4 + 2 unequal charges on the sphere S² with the Yukawa repulsion exp(−2r)/r

6 classical particles lie on the unit sphere in ℝ³: 4 of kind A with charge q = 1 and 2 of kind B with charge q = 4. A pair at chord distance r has the energy qq′ times exp(−2r)/r. Enclose the lowest total energy E₀.

Bounds are rounded outwards (lower ones down, upper ones up). Unless stated otherwise, gaps come from the printed bounds, and shares of the gap are rounded so that they add up.

Write exp(−2r)/r as f(t), with t = x·y = 1 − r²/2. The zonal polynomials of S² are P₁ = t, P₂ = (3t² − 1)/2, P₃ = (5t³ − 3t)/2, P₄ = (35t⁴ − 30t² + 3)/8, … By the addition theorem, Σ_ij z_i z_j P_k(t_ij) ≥ 0 for any weights z.

First take z = q. Then any h = Σ c_k P_k ≤ f with c₁, c₂, … ≥ 0 gives E₀ ≥ [144c₀ − 36h(1)]/2, as Σq = 12 and Σq² = 36. That is the Delsarte–Yudin problem for M = 4 equal particles. If their low multipoles vanished, a particle's partners would have Σ t^j = M⟨t^j⟩ − 1, with the uniform average ⟨t^j⟩, that is −1, 0.3333, … The best h of degree m touches f at the nodes t of their Gauss or Radau rule, with weights w, and proves 18 Σ w f. The table uses the unrounded t and w.
m | t (w) | f(t) | lower bound
1 | −1/3 (3) | 0.02337 | 1.261

A single h touches f at the same t for all pairs, whatever their charges. Instead give pairs of the kinds a and b their own h_ab = c_ab + Σ G_k[a, b] P_k ≤ f. If the matrices G_k are positive semidefinite, each multipole term T_k = ½ Σ_ij q_i q_j G_k[a_i, a_j] P_k(t_ij) is nonnegative, and E is a constant plus Σ_pairs qq′(f − h_ab) + Σ T_k. A certificate of degree 2, checked in interval arithmetic, is
h_AA = 0.066557 + 0.12658 P₁ + 0.06917 P₂
h_AB = 0.052903 + 0.06743 P₁ + 0.02368 P₂
h_BB = 0.036815 + 0.03593 P₁ + 0.00811 P₂
The G_k pass an exact positivity test, with determinants 1.2×10⁻⁶, 2.3×10⁻⁷. The constant is qq′c_ab for each pair, less ½q² Σ_k G_k[a, a] for each particle:
E₀ ≥ 6 × 0.066557 + 32 × 0.052903 + 16 × 0.036815 − 2 × 0.19575 − 16 × 0.04404 = 1.585138.

Semidefinite programs give the best certificates. The middle columns are the dual optimum's nearest shell with at least 0.05 partners, as t (partners), and are uncertified.
degree | A around A | A around B | B around B | lower bound | seconds
1 | 0.017 (3) | −0.243 (4) | −0.55 (1) | 1.394 | 0.09
2 | 0.296 (2.1) | −0.132 (3.82) | −0.68 (1) | 1.5853 | 0.1
3 | 0.295 (2.19) | −0.108 (3.45) | −0.556 (1) | 1.6110 | 0.2
6 | 0.269 (2.04) | −0.089 (3.61) | −0.509 (0.7) | 1.6178 | 0.3
12 | 0.271 (2.03) | −0.089 (3.61) | −0.511 (0.71) | 1.6178 | 0.7

The best of 800 numerical descents (point group C2v) has its nearest pairs in these ranges (up to four in a row).
pairs | t (partners) | energy of all such pairs
A around A | 0.42 (0.5), 0.21 (2), −0.88 (0.5) | 0.3751
A around B | 0.01 (1), −0.13 (2), −0.91 (1) | 0.9448
B around B | −0.43 (1) | 0.3216
So 1.6178 ≤ E₀ ≤ 1.6415. Relative to the upper bound, the gap is 23% with a single h of degree 1, and with matrices 15% at degree 1, 3.4% at 2, 1.9% at 3, 1.4% at 6 and 1.4% at 12.

From unrounded values, the last gap comes from f − h on AB pairs (27%), T₄ (22%), T₂ (20%), f − h on AA pairs (16%) and other terms, each no larger (15% in all). In the degree-12 certificate, the top eigenvectors of G₁, G₂, …, times the charges, weight a B 2.05, 1.13, −0.09, −1.52 times as much as an A, against the charge ratio 4.